Certified correlations of the spin-1 Heisenberg sawtooth chain with biquadratic exchange

Each cell n ∈ ℤ has spins aₙ and bₙ of length 1 (ħ = 1), and

H = Σₙ [aₙ·bₙ + bₙ·aₙ₊₁ + 1.5 aₙ·aₙ₊₁ + 2 [(aₙ·bₙ)² + (bₙ·aₙ₊₁)²] + 3 (aₙ·aₙ₊₁)²].

Bound the mean of O = bₙ·bₙ₊₁, averaged over n, in every ground state, and then other correlations.

Bounds are rounded outwards (lower ones down, upper ones up). Widths come from the printed bounds.

The spectrum of O runs from −2 to 1. A matrix-product state of bond dimension χ = 48 has energy at most U = 5.5907 per cell. A ground state of H is a trial state for H + tΣₙO, so if that operator's energy is at least L(t), then t⟨O⟩ ≥ L(t) − U.

For t = 0.5, that operator is the sum of the translates of

K = 0.2 a₁·b₁ + 0.8 a₂·b₂ + 0.8 b₁·a₂ + 0.2 b₂·a₃ + 0.75 a₁·a₂ + 0.75 a₂·a₃ + 0.8 (a₁·b₁)² + 1.2 (a₂·b₂)² + 1.2 (b₁·a₂)² + 0.8 (b₂·a₃)² + 1.5 (a₁·a₂)² + 1.5 (a₂·a₃)² + 0.5 b₁·b₂.

The lowest sectors of K begin at 5.176 for total spin 0, 5.159 for 1 and 5.491 for 2. So ⟨O⟩ ≥ (5.159 − 5.5907)/0.5 ≥ −0.864.

For t = −0.5, take

K = 0.02 a₁·b₁ + 0.98 a₂·b₂ + 0.98 b₁·a₂ + 0.02 b₂·a₃ + 0.75 a₁·a₂ + 0.75 a₂·a₃ + 0.42 (a₁·b₁)² + 1.58 (a₂·b₂)² + 1.58 (b₁·a₂)² + 0.42 (b₂·a₃)² + 1.5 (a₁·a₂)² + 1.5 (a₂·a₃)² − 0.5 b₁·b₂.

The lowest sectors of K begin at 5.281 for total spin 1, 5.27696 for 2 and 5.656 for 4. So ⟨O⟩ ≤ (5.276 − 5.5907)/(−0.5) ≤ 0.630.

Averaged over translations, any state's density matrix on the consecutive sites b₁, a₂, b₂, a₃, b₃, a₄, b₄ (written b₁…b₄) has equal marginals on its first and last five spins. Minimizing the energy over all such matrices, at round values of t picked with hindsight from the optimization below, gives:

t | L(t) | ⟨O⟩
−1 | 5.085 | ≤ 0.506
−0.5 | 5.376 | ≤ 0.430
−0.2 | 5.4961 | ≤ 0.473
0.2 | 5.4500 | ≥ −0.704
0.5 | 5.341 | ≥ −0.500
1 | 5.032 | ≥ −0.559

With t optimized for each side, and shown rounded, the interval closes as follows. Each row rests on separate certificates, which are not printed. Widths are fractions of the operator's spectral range.

best cluster tried of each length, by L(0) | L(0) | best t (lower, upper) | ⟨O⟩ | width | time
a₁…b₂ | 4.649 | 1.359, −26 | −1.548 to 0.999 | 85% | 0.08 s
a₁…a₃ | 5.434 | 0.635, −0.557 | −0.828 to 0.620 | 48% | 0.1 s
a₁…b₃ | 5.461 | 0.774, −0.427 | −0.623 to 0.490 | 37% | 0.3 s
b₁…b₄ | 5.494 | 0.57, −0.346 | −0.497 to 0.416 | 30% | 1 s

Without any U, b₁…b₄ allows −1.501 to 1; with U = 7.00001 (χ = 1), −1.501 to 1; with U = 6.304 (χ = 2), −1.200 to 0.934; with U = 5.753 (χ = 4), −0.717 to 0.668; with U = 5.645 (χ = 8), −0.582 to 0.534.

The same method bounds other means. The last two columns, from the density matrix that gives L(0) and from the trial state, are uncertified.

operator | spectral range | proved on b₁…b₄ | width | at L(0) | trial state
aₙ·bₙ | 3 | −0.754 to −0.321 | 14% | −0.573 | −0.575
aₙ·aₙ₊₁ | 3 | −0.609 to −0.251 | 12% | −0.437 | −0.390
(aₙ·bₙ)² | 3 | 1 to 1.131 | 4.4% | 1.033 | 1.035
(aₙ·aₙ₊₁)² | 3 | 1.004 to 1.154 | 5.0% | 1.055 | 1.061
bₙ·bₙ₊₁ | 3 | −0.497 to 0.416 | 30% | −0.151 | −0.080
aₙ·bₙ₊₁ | 3 | −0.267 to 0.277 | 18% | 0.012 | 0.019
aₙ·aₙ₊₂ | 3 | −0.386 to 0.322 | 24% | −0.057 | −0.002
bₙ·bₙ₊₂ | 3 | −0.750 to 0.480 | 41% | −0.293 | −0.228
aₙ·bₙ₊₂ | 3 | −0.553 to 0.356 | 30% | −0.190 | −0.036

The signs of ⟨bₙ·bₙ₊₁⟩, ⟨aₙ·bₙ₊₁⟩, ⟨aₙ·aₙ₊₂⟩, ⟨bₙ·bₙ₊₂⟩ and ⟨aₙ·bₙ₊₂⟩ stay open.